Charge transfer with three strictly correlated electrons on 11 sites of a honeycomb lattice

A finite lattice model has three electrons, at most one per site. Along two unit vectors at 60°, the sites are A (2,0), B (3,0), C (1,1), D (3,1), E (4,1), F (1,2), G (2,2), H (0,3), J (2,3), K (0,4), L (1,4):

   A B
  C   D E
   F G
  H   J
   K L

The Coulomb pair energy 60/r is rounded to w = 60, 35, 30, 23, 20, 17, 17 at squared distances r² = 1, 3, 4, 7, 9, 12, 13. For 0 ≤ x ≤ 0.9 the mean occupations are ρ = A 0.2, B 0.2, C 0.3, D 0.2, E x, F 0.9 − x, G 0.3, H 0.3, J 0.2, K 0.2, L 0.2. A plan is a mixture of configurations (lists of occupied sites) with these means, and V(x) is the least mean repulsion of any plan.

The pair energies are
   B  C  D  E  F  G  H  J  K  L
A 60 60 35 23 35 30 23 20 17 17
B    35 60 35 30 35 20 23 17 17
C       30 20 60 35 35 23 23 20
D          60 35 60 23 35 20 23
E             23 35 17 30 17 20
F                60 60 35 35 30
G                   35 60 30 35
H                      30 60 35
J                         35 60
K                            60

Lower bounds. For a potential u on the sites, let c be the least of repulsion minus summed u over the 165 configurations. Averaging over a plan gives V(x) ≥ c + Σ u_i ρ_i(x), a line of slope u_E − u_F. Each u below is optimal at the stated x, and a configuration that attains c is in brackets.
1. At x = 0, u = (15, 10, 43, 18, 0, 91, 53, 43, 18, 15, 10) has c = 125 − 159 = −34 (AFG) and Σuρ = 140.8 − 91x, so V ≥ 106.8 − 91x.
2. At x = 0.9, u = (6, 16, 6, 44, 31, 19, 31, 5, 16, 0, 3) has c = 88 − 68 = 20 (AEG) and Σuρ = 46.7 + 12x, so V ≥ 66.7 + 12x.
3. Lines 1 and 2 cross at x ≈ 0.39, where u = (8, 8, 22, 19, 4, 39, 34, 16, 11, 2, 0) has c = 81 − 51 = 30 (AEF) and Σuρ = 66.3 − 35x, so V ≥ 96.3 − 35x.
4. Lines 1 and 3 cross at x ≈ 0.19, where u = (8, 6, 30, 17, 2, 68, 45, 27, 11, 2, 0) has c = 81 − 78 = 3 (AEF) and Σuρ = 100.6 − 66x, so V ≥ 103.6 − 66x.
5. Lines 2 and 3 cross at x ≈ 0.63, where u = (7, 15, 9, 28, 14, 23, 31, 6, 14, 0, 0) has c = 88 − 52 = 36 (AEG) and Σuρ = 47.3 − 9x, so V ≥ 83.3 − 9x.
6. Lines 1 and 4 cross at x ≈ 0.13, where u = (7, 4, 35, 15, 0, 80, 50, 32, 15, 7, 5) has c = 125 − 137 = −12 (AFG) and Σuρ = 117.7 − 80x, so V ≥ 105.7 − 80x.
7. Lines 3 and 4 cross at x ≈ 0.24, where u = (8, 6, 25, 17, 2, 45, 35, 19, 11, 2, 0) has c = 81 − 55 = 26 (AEF) and Σuρ = 73 − 43x, so V ≥ 99 − 43x.
8. Lines 3 and 5 cross at x = 0.5, where u = (8, 10, 14, 22, 7, 29, 32, 11, 12, 0, 0) has c = 81 − 44 = 37 (AEF) and Σuρ = 53.6 − 22x, so V ≥ 90.6 − 22x.
9. Lines 2 and 5 cross at x ≈ 0.79, where u = (6, 16, 6, 31, 16, 21, 31, 5, 16, 0, 1) has c = 72 − 37 = 35 (ADK) and Σuρ = 45.5 − 5x, so V ≥ 80.5 − 5x.
10. Lines 3 and 7 cross at x ≈ 0.34, where u = (8, 8, 25, 19, 4, 45, 37, 19, 11, 2, 0) has c = 81 − 57 = 24 (AEF) and Σuρ = 74.4 − 41x, so V ≥ 98.4 − 41x.
11. Lines 3 and 8 cross at x ≈ 0.44, where u = (8, 7, 19, 22, 7, 36, 34, 16, 15, 2, 0) has c = 81 − 51 = 30 (AEF) and Σuρ = 63.9 − 29x, so V ≥ 93.9 − 29x.
12. Lines 5 and 8 cross at x ≈ 0.56, where u = (7, 12, 9, 25, 11, 23, 31, 6, 14, 0, 0) has c = 88 − 49 = 39 (AEG) and Σuρ = 46.1 − 12x, so V ≥ 85.1 − 12x.
13. Lines 2 and 9 cross at x ≈ 0.81, where u = (6, 16, 6, 44, 29, 21, 31, 5, 16, 0, 1) has c = 72 − 50 = 22 (ADK) and Σuρ = 48.1 + 8x, so V ≥ 70.1 + 8x.
14. Lines 8 and 11 cross at x ≈ 0.47, where u = (8, 7, 17, 20, 7, 32, 32, 14, 15, 2, 0) has c = 81 − 47 = 34 (AEF) and Σuρ = 58.1 − 25x, so V ≥ 92.1 − 25x.

Upper bounds. At both ends, and wherever the highest line changes, a plan attains it:
x = 0: 0.1 AFG + 0.1 AFJ + 0.1 BFH + 0.1 BFL + 0.1 CFJ + 0.1 CFL + 0.1 CGH + 0.1 DFH + 0.1 DFK + 0.1 FGK costs 0.1·125 + 0.1·90 + 0.1·110 + 0.1·77 + 0.1·118 + 0.1·110 + 0.1·105 + 0.1·118 + 0.1·90 + 0.1·125 = 106.8.
Lines 1 and 6, x = 1.1/11 = 0.1: 0.2 BFL + 0.2 CGH + 0.2 DFK + 0.1 AFG + 0.1 AFJ + 0.1 CFJ + 0.1 EFH costs 0.2·77 + 0.2·105 + 0.2·90 + 0.1·125 + 0.1·90 + 0.1·118 + 0.1·100 = 97.7.
Lines 6 and 4, x = 2.1/14 = 0.15: 0.25 CGH + 0.2 AFJ + 0.2 BFL + 0.2 DFK + 0.05 CEF + 0.05 EFG + 0.05 EFH costs 0.25·105 + 0.2·90 + 0.2·77 + 0.2·90 + 0.05·103 + 0.05·118 + 0.05·100 = 93.7.
Lines 4 and 7, x = 4.6/23 = 0.2: 0.3 CGH + 0.1 AEF + 0.1 AFJ + 0.1 BFJ + 0.1 BFL + 0.1 DFK + 0.1 DFL + 0.1 EFK costs 0.3·105 + 0.1·81 + 0.1·90 + 0.1·88 + 0.1·77 + 0.1·90 + 0.1·88 + 0.1·75 = 90.4.
Lines 7 and 10, x = 0.6/2 = 0.3: 0.2 BFJ + 0.2 DFL + 0.1 AEF + 0.1 AGH + 0.1 CEH + 0.1 CGH + 0.1 CGK + 0.1 EFK costs 0.2·88 + 0.2·88 + 0.1·81 + 0.1·88 + 0.1·72 + 0.1·105 + 0.1·88 + 0.1·75 = 86.1.
Lines 10 and 3, x = 2.1/6 = 0.35: 0.2 BFJ + 0.2 DFL + 0.15 AGH + 0.15 CEH + 0.1 CGK + 0.1 EFK + 0.05 AEF + 0.05 CEG costs 0.2·88 + 0.2·88 + 0.15·88 + 0.15·72 + 0.1·88 + 0.1·75 + 0.05·81 + 0.05·90 = 84.05.
Lines 3 and 11, x = 2.4/6 = 0.4: 0.2 AGH + 0.2 BFJ + 0.1 CDK + 0.1 CEG + 0.1 CEH + 0.1 DFL + 0.1 EFK + 0.1 EFL costs 0.2·88 + 0.2·88 + 0.1·73 + 0.1·90 + 0.1·72 + 0.1·88 + 0.1·75 + 0.1·73 = 82.3.
Lines 11 and 14, x = 1.8/4 = 0.45: 0.2 BFJ + 0.2 CDK + 0.2 EFL + 0.15 AGH + 0.1 EGH + 0.05 AEF + 0.05 CEG + 0.05 CEH costs 0.2·88 + 0.2·73 + 0.2·73 + 0.15·88 + 0.1·87 + 0.05·81 + 0.05·90 + 0.05·72 = 80.85.
Lines 14 and 8, x = 1.5/3 = 0.5: 0.2 BFJ + 0.2 CDK + 0.2 EFL + 0.1 AEH + 0.1 AGH + 0.1 CEG + 0.1 EGH costs 0.2·88 + 0.2·73 + 0.2·73 + 0.1·63 + 0.1·88 + 0.1·90 + 0.1·87 = 79.6.
Lines 8 and 12, x = 5.5/10 = 0.55: 0.2 BFJ + 0.15 AEH + 0.15 CDK + 0.15 EFL + 0.15 EGH + 0.1 CEG + 0.05 AGK + 0.05 CDL costs 0.2·88 + 0.15·63 + 0.15·73 + 0.15·73 + 0.15·87 + 0.1·90 + 0.05·77 + 0.05·73 = 78.5.
Lines 12 and 5, x = 1.8/3 = 0.6: 0.2 BFJ + 0.2 EGH + 0.1 AEH + 0.1 AEK + 0.1 CDK + 0.1 CDL + 0.1 CEG + 0.1 EFL costs 0.2·88 + 0.2·87 + 0.1·63 + 0.1·57 + 0.1·73 + 0.1·73 + 0.1·90 + 0.1·73 = 77.9.
Lines 5 and 9, x = 2.8/4 = 0.7: 0.3 EGH + 0.2 AEK + 0.2 CDL + 0.1 BEF + 0.1 BFJ + 0.1 CEJ costs 0.3·87 + 0.2·57 + 0.2·73 + 0.1·88 + 0.1·88 + 0.1·73 = 77.
Lines 9 and 13, x = 10.4/13 = 0.8: 0.2 BEH + 0.2 CEJ + 0.1 ADK + 0.1 AEG + 0.1 CDL + 0.1 EFL + 0.1 EGH + 0.1 EGK costs 0.2·72 + 0.2·73 + 0.1·72 + 0.1·88 + 0.1·73 + 0.1·73 + 0.1·87 + 0.1·82 = 76.5.
Lines 13 and 2, x = 3.4/4 = 0.85: 0.2 BEH + 0.15 CDL + 0.15 CEJ + 0.15 EGK + 0.1 AEG + 0.05 AEJ + 0.05 AEK + 0.05 DEH + 0.05 EFL + 0.05 EGH costs 0.2·72 + 0.15·73 + 0.15·73 + 0.15·82 + 0.1·88 + 0.05·73 + 0.05·57 + 0.05·100 + 0.05·73 + 0.05·87 = 76.9.
x = 0.9: 0.2 BEH + 0.2 CEJ + 0.2 EGK + 0.1 AEG + 0.1 AEL + 0.1 CDL + 0.1 DEH costs 0.2·72 + 0.2·73 + 0.2·82 + 0.1·88 + 0.1·60 + 0.1·73 + 0.1·100 = 77.5.
Mixing neighbouring plans attains it in between, so V is exact throughout. Its greatest sag below its end-to-end chord is 11.48, and relative to that the largest gap was 98% with 2 lines, 29% with 3 or 4, 7.1% with 5 or 6, 7.0% with 7, 3.2% with 8, 2.0% with 9 or 10, 1.3% with 11 or 12 and 0.75% with 13.

At a kink two potentials are optimal, so their difference stops a combination of counts n from fluctuating:
x | slope | in every optimal plan
0.1 | −91 → −80 | 8n(E) + 5n(DGJ) + 3n(L) + 2n(B) − 3n(FH) = 2, and also n(ABCEK) = 1
0.15 | −80 → −66 | 7n(BDE) + 6n(A) + n(J) − 7n(F) = 0
0.2 | −66 → −43 | 23n(F) + 10n(G) + 8n(H) + 5n(C) = 23, and also n(CF) = 1
0.3 | −43 → −41 | n(BDEG) = 1
0.35 | −41 → −35 | 2n(F) + n(CGH) = 2
0.4 | −35 → −29 | 4n(J) + 3n(DE) − n(B) − 3n(CF) = 0
0.45 | −29 → −25 | 2n(F) + n(CDGH) = 2
0.5 | −25 → −22 | 6n(B) + 5n(D) + 3n(AEGL) + n(K) = 6, and also n(CFH) = 1
0.55 | −22 → −12 | 9n(E) + 8n(D) + 7n(BJ) + 5n(KL) + 4n(AG) − n(F) = 13
0.6 | −12 → −9 | n(BDE) = 1
0.7 | −9 → −5 | 4n(D) + 3n(EJ) + 2n(BL) + n(GK) − n(F) − 2n(C) = 4
0.8 | −5 → 8 | n(DE) = 1
0.85 | 8 → 12 | n(EL) − n(F) = 1
For any bias b between −66 and −43, V(x) − bx is least at x = 0.2.